The saturation field of the Hubbard model on a chain with four-rings, hexagons and six sites per cell

Spin-½ electrons move on an infinite one-dimensional lattice with sites A, B, C, D, E and F in each cell. Each cell's bonds, with the far end's cell offset in brackets, are of four types:
  α: A–C, A–F, C–E, E–F
  β: B–D
  γ: C–D, D–F, B–A(1), B–E(1)
  δ: D–B(1)
Coordination numbers are 3 for A, C, E and F, and 4 for B and D.

  H = −Σ_bonds t T_ij + Σ_sites U d_i,

with T_ij = Σ_σ (c†_iσ c_jσ + h.c.), n_i = n_i↑ + n_i↓ and d_i = n_i↑ n_i↓. Here t = 1 and U = 8. There is n = 1 electron per site. A field adds −ω times the total Sᶻ. What is the least ω = ω_c at which the state with all spins up is a ground state?

Bounds are rounded outwards (lower ones down, upper ones up), and Lanczos's values of Δ up; a tiny safety margin can shift even round values. Percentages come from the printed bounds.

A lower bound on ω_c. The polarized state cannot hop, and is an eigenstate of H with energy 0 per site. If one flipped spin changes H by Δ, a dilute gas of them wins for ω < −Δ. Apply −S⁻_A + 2 S⁻_B + S⁻_C − 2 S⁻_D − S⁻_E + S⁻_F, summed over the cells R with phase exp(ikR) at k = 0. Lanczos's recursion from this state has the diagonal elements 0, 8, 8, 8, ≈7.3248 and squared couplings 14, 328/21, 42157/3444, ≈10.640. Numbers marked ≈ are rounded from exact fractions, which the later steps use. Two vectors give Δ = 4 − √(16 + 14) ≤ −1.4772, and further ones −1.7244, −1.7653 and −1.7719.
A larger basis has every configuration, up to translation, that H reaches in a few steps from a flip within one site. With 154 of them, the lowest Δ is about −1.775 at k = 0, −1.750 at π/6, −1.679 at π/3, −1.577 at π/2, −1.526 at 2π/3, −1.559 at 5π/6 and −1.576 at π. At k = 0 the proved bounds are:
steps | configurations | ω_c is at least
1 | 26 | 1.4772
2 | 58 | 1.7341
3 | 102 | 1.7707
4 | 154 | 1.7753
6 | 234 | 1.7762
9 | 342 | 1.7763
Going on to 450 configurations adds nothing at this precision.
The flip can also fall apart. A hole at k = 0 changes H by at most −3.4142, and a distant down electron at k = 0 by at most 4.5858, which together prove nothing.

An upper bound. Spread the terms of one cell of H − ωSᶻ − μ Σ n_i over equivalent places in a cluster operator h, or in several (I, II, …). The whole is then a positive sum of symmetric copies of these, so if all spins up is lowest in each, it is an exact ground state. The table has the least ω for which this was proved, with each type of term's total shared equally and with the shares optimized. In equal sharing, each of several clusters counts once for every symmetric copy that it has per cell. The equivalent sites are A ~ C ~ E ~ F and B ~ D. Sites are named by position, so B1 is site B of cell 1.
row | sites | bonds | equal weights | optimized | excess over 1.7763 | seconds
(a) | B0 D0; A0 C0; B0 A1; D0 B1 | 1β; 1α; 1γ; 1δ | 4.945 | 3.832 | 116% | 0.1
(b) | B0 C0 D0; A0 C0 E0; B0 D0 B1 | 1β 1γ; 2α; 1β 1δ | 7.457 | 3.155 | 78% | 0.4
(c) | A0 C0 D0; B0 D0 B1 | 1α 1γ; 1β 1δ | 6.001 | 2.984 | 68% | 0.2
(d) | A0 B0 C0 D0; B0 D0 A1 B1 | 1α 1β 1γ; 1β 1γ 1δ | 4.265 | 2.782 | 57% | 0.4
(e) | B0 C0 D0 B1; A0 C0 D0 E0 | 1β 1γ 1δ; 2α 1γ | 4.279 | 2.576 | 45% | 0.2
(f) | B0 D0 A1 B1 C1 | 1α 1β 1γ 1δ | 4.722 | 2.723 | 53% | 0.3
(g) | A0 B0 C0 D0 B1 | 1α 1β 1γ 1δ | 4.992 | 2.501 | 41% | 0.3
(h) | B0 D0 A1 B1 C1 E1 | 2α 1β 2γ 1δ | 3.670 | 2.521 | 42% | 0.7
(i) | A0 B0 C0 D0 F0 B1 | 2α 1β 2γ 1δ | 3.992 | 2.266 | 28% | 0.7
(j) | B0 D0 A1 B1 C1 E1 F1 | 4α 1β 2γ 1δ | 4.264 | 2.351 | 32% | 3
(k) | A0 B0 C0 D0 E0 F0 B1 | 4α 1β 2γ 1δ | 4.577 | 2.103 | 18% | 3

Row (a), with sites numbered from 1 as listed, has bonds β 12 in I, α 12 in II, γ 12 in III and δ 12 in IV. At ω = 3.84 and μ = 2.848, take
  h on I = −T_12 + 6.436(d_1 + d_2)/2 − 4.361(n_1 + n_2)/2 − 1.92(Sᶻ_1 + Sᶻ_2)/2.
  h on II = −4 T_12 + 14.839(d_1 + d_2)/2 − 4.478(n_1 + n_2)/2 − 10.24(Sᶻ_1 + Sᶻ_2)/2.
  h on III = −4 T_12 + 17.161 d_2 + 3.129 d_1 − 6.914 n_2 + 0.102 n_1 − 5.12 Sᶻ_2 − 3.84 Sᶻ_1.
  h on IV = −T_12 + 6.435(d_1 + d_2)/2 − 1.437(n_1 + n_2)/2 − 1.92(Sᶻ_1 + Sᶻ_2)/2.
All spins up has −5.321, −9.598, −11.292 and −2.397. With Sᶻ lower by ½, 1, 3/2, … the lowest levels exceed that by about 0.52, 0.002, 1.48, 1.92 on I; 0.80, 0.01, 5.92, 10.24 on II; 0.11, 0.009, 5.01, 8.96 on III; 0.20, 0.002, 1.16, 1.92 on IV. So ω_c ≤ 3.84. The table's 3.832 has a separate certificate, not shown, with less rounded coefficients.

Row (c) has bonds α 12, γ 23 in I and β 12, δ 23 in II. At ω = 2.99 and μ = 3.247, take
  h on I = −4 T_12 − 4 T_23 + 3.696 d_1 + 28.304 d_2 + 4.257 d_3 − 0.342 n_1 − 12.646 n_2 − 0.623 n_3 − 3.742 Sᶻ_1 − 8.218 Sᶻ_2 − 2.991 Sᶻ_3.
  h on II = −T_12 − T_23 + 1.254 d_1 + 9.235 d_2 + 1.254 d_3 − 0.627 n_1 − 4.617 n_2 − 0.627 n_3 − 0.748 Sᶻ_1 − 1.493 Sᶻ_2 − 0.748 Sᶻ_3.
All spins up has −21.0865 and −7.3655. The levels exceed that by about 0.23, 0.01, 1.17, 2.81, 11.12, 14.95 on I; 0.58, 0.002, 0.74, 0.62, 2.75, 2.99 on II. So ω_c ≤ 2.99. The table's 2.984 has a separate certificate.

Row (g) has bonds α 13, β 24, γ 34, δ 45. At ω = 2.51 and μ = 4, take
  h = −4 T_13 − T_24 − 4 T_34 − T_45 + 3.151 d_1 + 28.849 d_3 + 0.712 d_2 + 14.576 d_4 + 0.712 d_5 − 1.576 n_1 − 14.424 n_3 − 0.356 n_2 − 7.288 n_4 − 0.356 n_5 − 3.517 Sᶻ_1 − 6.523 Sᶻ_3 − 0.607 Sᶻ_2 − 3.806 Sᶻ_4 − 0.607 Sᶻ_5.
All spins up has −31.53. The levels exceed that by about 0.39, 0.01, 0.54, 0.52, 1.13, 1.10, 4.25, 4.71, 13.32, 15.06. So ω_c ≤ 2.51. The table's 2.501 has a separate certificate.

Row (i) has bonds α 13 15, β 24, γ 34 45, δ 46. At ω = 2.27 and μ = 4, take
  h = −4(T_13 + T_15)/2 − T_24 − 4(T_34 + T_45)/2 − T_46 + 7.485 d_1 + 24.515(d_3 + d_5)/2 + 0.759 d_2 + 14.482 d_4 + 0.759 d_6 − 3.742 n_1 − 12.258(n_3 + n_5)/2 − 0.38 n_2 − 7.241 n_4 − 0.379 n_6 − 3.029 Sᶻ_1 − 6.051(Sᶻ_3 + Sᶻ_5)/2 − 0.626 Sᶻ_2 − 3.287 Sᶻ_4 − 0.627 Sᶻ_6.
All spins up has −30.81. The levels exceed that by about 0.41, 0.004, 0.56, 0.52, 1.14, 1.10, 3.71, 3.66, 7.39, 7.69, 13.00, 13.62. So ω_c ≤ 2.27. The table's 2.266 has a separate certificate.

Row (k) is best, and equal weights reach only 3.67. Result: 1.7763 ≤ ω_c ≤ 2.103. So no larger complex can lie more than 0.3267 per flip below the best of the trial states. The upper bound comes from row (k), by a separate certificate that is not shown.